The anatomy of a DQG certificate for NO₂S, (5e, 5o)

The model geometry is planar C2v, with these bond lengths in Å: N–S 1.76; each N–O 1.20. Angle: O1–N–O2 128°. H is the Coulomb Hamiltonian of 5 electrons in the 5 natural orbitals of a ²B₂ CASSCF/cc-pVDZ solution, with 17 inner orbitals (9 a₁, 3 b₁, 5 b₂) kept full. This finite model is defined by its integrals in double precision, and its lower bounds say nothing about the continuum.

Orbitals (C2v labels; main atomic weights):
1 (a₁): σ(N–S); S 3p 42%, N 2p 38%
2 (a₂): nonbonding π; O 2p 99%
3 (b₂): S 3p
4 (b₁): π*(N–O); O 2p 54%, N 2p 41%
5 (a₁): σ*(N–S); S 3p 50%, N 2p 23%

The determinant Φ with occupations |22100⟩ and unpaired spins up lies at −601.5329 hartree. E is H's lowest doublet eigenvalue, in millihartree (mEh) from there, and −E will be called the correlation energy. Which spin and symmetry blocks of the D, Q and G conditions carry the lower bound, and which squares hold its slack?

Energy bounds are rounded outwards (lower ones down, upper ones up). The gaps and percentages that follow come from the printed numbers, except the channels' shares in Φ and Ψ, which are rounded to add up to 100%.

⟨H⟩ is linear in the one- and two-electron density matrices (the moments), so its minimum under conditions that every state obeys is a lower bound, here certified in interval arithmetic. The minimizing moments are called the optimum. With annihilators a, occupations n = a†a and their total N, ⟨B†B⟩ ≥ 0 for any linear combination B of monomials aa (D), a†a† (Q) or a†a (G). For aaa (T1) or a†aa (T2), the three-electron terms cancel in ⟨B†B + BB†⟩ ≥ 0. T2′ is ⟨B†B + CC†⟩ ≥ 0, where C is of type a†aa and B adds single annihilators to it. The moments are averaged over the doublet (Φ's and Ψ's below, too), and obey the sum rules ⟨S²⟩ = 3/4 and ⟨X(N − 5)⟩ = 0 for X = 1 or a†a. So the 5 electrons form 4 singlet and 6 triplet pairs, as do the 5 holes. The singlet operators are P(p,q) = (a_p↑a_q↓ + a_q↑a_p↓)/√2, P(p,p) = a_p↑a_p↓ and C(p,q) = (a†_p↑a_q↑ + a†_p↓a_q↓)/√2, and the triplets are represented by R(p,q) = a_p↑a_q↑ and M(p,q) = a†_p↑a_q↓. Each condition thus splits into a singlet and a triplet channel, which are matrices with a row for each operator.

Full CI (18 ²B₂ functions) gives a state Ψ with the leading weights |22100⟩ 0.926, |20120⟩ 0.058, |02102⟩ 0.014, |12101⟩ 0.00094, |00122⟩ 0.00085 and occupations 1.968, 1.883, 1.000, 0.118, 0.031. Ψ proves E ≤ −67.1780 and is numerically exact, so a lower bound's gap to that is its own slack. DQG gives E ≥ −69.49 in 0.03 s, a gap of 2.312 mEh, or 3.4% of the correlation energy.

The multipliers found write H − L = Σ w B†B, with L the bound and w ≥ 0 in mEh, up to the sum rules and the spin average. So in Φ the squares add up to −L = 69.49 mEh. These are the largest, with the leading terms of each normalized B (all such details are uncertified).
block | terms of B that annihilate Φ | its other terms | w | ⟨B†B⟩ in Φ | product
G singlet B₂ | 0.97 C(2,4) + … | 0.25 C(4,2) − 0.04 C(3,1) + … | 372 | 0.061 | 22.7
D singlet A₁ | 0.95 P(4,4) − 0.22 P(1,5) + … | 0.24 P(2,2) + … | 305 | 0.058 | 17.7
G triplet A₁ | 0.90 M(1,5) + 0.40 M(1,1) + … | −0.11 M(5,1) − 0.05 M(3,3) | 836 | 0.014 | 11.7
G singlet A₁ | 0.81 C(1,5) − 0.17 C(4,4) − 0.16 C(5,5) | 0.49 C(3,3) − 0.18 C(1,1) + 0.10 C(5,1) + … | 628 | 0.011 | 6.91
That is 85% of the sum.

In Ψ they add up to the gap, and the bound would be exact if every B annihilated Ψ. These are the largest there.
block | terms of B that annihilate Φ | its other terms | w | ⟨B†B⟩ in Ψ | product
G singlet A₁ | 0.81 C(1,5) − 0.17 C(4,4) − 0.16 C(5,5) | 0.49 C(3,3) − 0.18 C(1,1) + 0.10 C(5,1) + … | 628 | 0.00076 | 0.477
G triplet A₁ | 0.90 M(1,5) + 0.40 M(1,1) + … | −0.11 M(5,1) − 0.05 M(3,3) | 836 | 0.00050 | 0.418
D singlet B₂ | 1.00 P(3,5) + … | 0.09 P(1,3) | 33.1 | 0.0084 | 0.278
Q singlet A₁ | 0.73 P†(1,1) + 0.68 P†(1,5) + … | 0.09 P†(5,5) + 0.03 P†(4,4) | 412 | 0.00049 | 0.202
That is 59% of the sum.

Each channel's share of those two sums, over all its squares before rounding, and the bound without it:
channel | rows | in Φ | in Ψ | E ≥ without it | factor on the gap
D singlet | 15 | 27% | 24% | −71.61 | ×1.92
D triplet | 10 | < 1% | 6% | −69.52 | ×1.01
Q singlet | 15 | 11% | 11% | −70.88 | ×1.60
Q triplet | 10 | < 1% | < 1% | −69.49 | ×1.00
G singlet | 25 | 43% | 37% | −185.4 | ×51.1
G triplet | 25 | 19% | 22% | −74.64 | ×3.23

Without the G singlet, the optimum violates G, for example on orbitals 1 [σ(N–S)], 3 [S 3p] and 5 [σ*(N–S)]. Take B₁ = a†₅↓a₁↓, B₂ = n₃↑ and B₃ = a†₁↑a₅↑.
rounded mean of | Ψ | optimum
B₁†B₁ = n₁↓(1−n₅↓) = n₁↓ − n₁↓n₅↓ | 0.984 | 0.925
B₂†B₂ = n₃↑ | 0.500 | 0.500
B₃†B₃ = (1−n₁↑)n₅↑ = n₅↑ − n₁↑n₅↑ | 0.015 | 0.075
B₁†B₂ = n₃↑a†₁↓a₅↓ | −0.007 | −0.129
B₁†B₃ = a†₁↓a₅↓a†₁↑a₅↑ = a†₁↑a†₁↓a₅↓a₅↑ | −0.122 | −0.257
B₂†B₃ = n₃↑a†₁↑a₅↑ | 0.007 | −0.136
For B = B₁ + B₂ + 3B₃, the last column gives ⟨B†B⟩ = 0.925 + 0.500 + 9×0.075 − 2×0.129 − 6×0.257 − 6×0.136 = −0.516, against 0.915 in Ψ.

Without the G triplet, the optimum violates G, for example on orbitals 1 [σ(N–S)], 4 [π*(N–O)] and 5 [σ*(N–S)]. Take B₁ = a†₁↑a₅↓ and B₂ = a†₄↑a₄↓.
rounded mean of | Ψ | optimum
B₁†B₁ = (1−n₁↑)n₅↓ = n₅↓ − n₁↑n₅↓ | 0.015 | 0.013
B₂†B₂ = (1−n₄↑)n₄↓ = n₄↓ − n₄↑n₄↓ | 0.000 | −0.003
B₁†B₂ = a†₅↓a₁↑a†₄↑a₄↓ = −a†₄↑a†₅↓a₄↓a₁↑ | 0.000 | −0.015
The last column's −0.003 for B₂ is already impossible, and the cross term makes it worse. For B = B₁ + B₂, ⟨B†B⟩ = 0.013 − 0.003 − 2×0.015 = −0.020, against 0.015 in Ψ.

Without the D singlet, the optimum violates D, for example on orbitals 3 [S 3p] and 5 [σ*(N–S)]. Take B₁ = a₅↓a₅↑ and B₂ = a₃↓a₃↑.
rounded mean of | Ψ | optimum
B₁†B₁ = n₅↑n₅↓ | 0.015 | 0.018
B₂†B₂ = n₃↑n₃↓ | 0.000 | 0.005
B₁†B₂ = a†₅↑a†₅↓a₃↓a₃↑ | 0.000 | −0.055
In the last column the cross term's size exceeds the Cauchy–Schwarz limit √(0.018×0.005) = 0.009. For B = B₁ + B₂, ⟨B†B⟩ = 0.018 + 0.005 − 2×0.055 = −0.087, against 0.015 in Ψ.

Without the Q singlet, the optimum violates Q, for example on orbitals 1 [σ(N–S)] and 3 [S 3p]. Take B₁ = a†₁↑a†₁↓ and B₂ = a†₃↑a†₃↓.
rounded mean of | Ψ | optimum
B₁†B₁ = (1−n₁↑)(1−n₁↓) = 1 − n₁↑ − n₁↓ + n₁↑n₁↓ | 0.015 | 0.017
B₂†B₂ = (1−n₃↑)(1−n₃↓) = 1 − n₃↑ − n₃↓ + n₃↑n₃↓ | 0.000 | −0.006
B₁†B₂ = a₁↓a₁↑a†₃↑a†₃↓ = a†₃↑a†₃↓a₁↓a₁↑ | 0.000 | −0.054
The last column's −0.006 for B₂ is already impossible, and the cross term makes it worse. For B = B₁ + B₂, ⟨B†B⟩ = 0.017 − 0.006 − 2×0.054 = −0.097, against 0.015 in Ψ.

Dropping a single symmetry block of G gives these lower bounds, and factors on the gap.
symmetry | rows | singlet | triplet
A₁ | 7 | −180.0 (×48.8) | −74.58 (×3.20)
A₂ | 6 | −69.49 (×1.00) | −69.49 (×1.00)
B₁ | 6 | −69.49 (×1.00) | −69.49 (×1.00)
B₂ | 6 | −76.29 (×3.94) | −69.55 (×1.03)

Adding three-index channels to DQG, one at a time:
added | rows | E ≥ | gap closed | seconds
T1 doublet | 40 | −67.527 | 85% | 0.04
T1 quartet | 10 | −69.19 | 13% | 0.03
T2′ doublet | 130 | −67.2058 | 99% | 0.06
T2′ quartet | 50 | −67.848 | 71% | 0.03
all four | 230 | −67.2024 | 99% | 0.09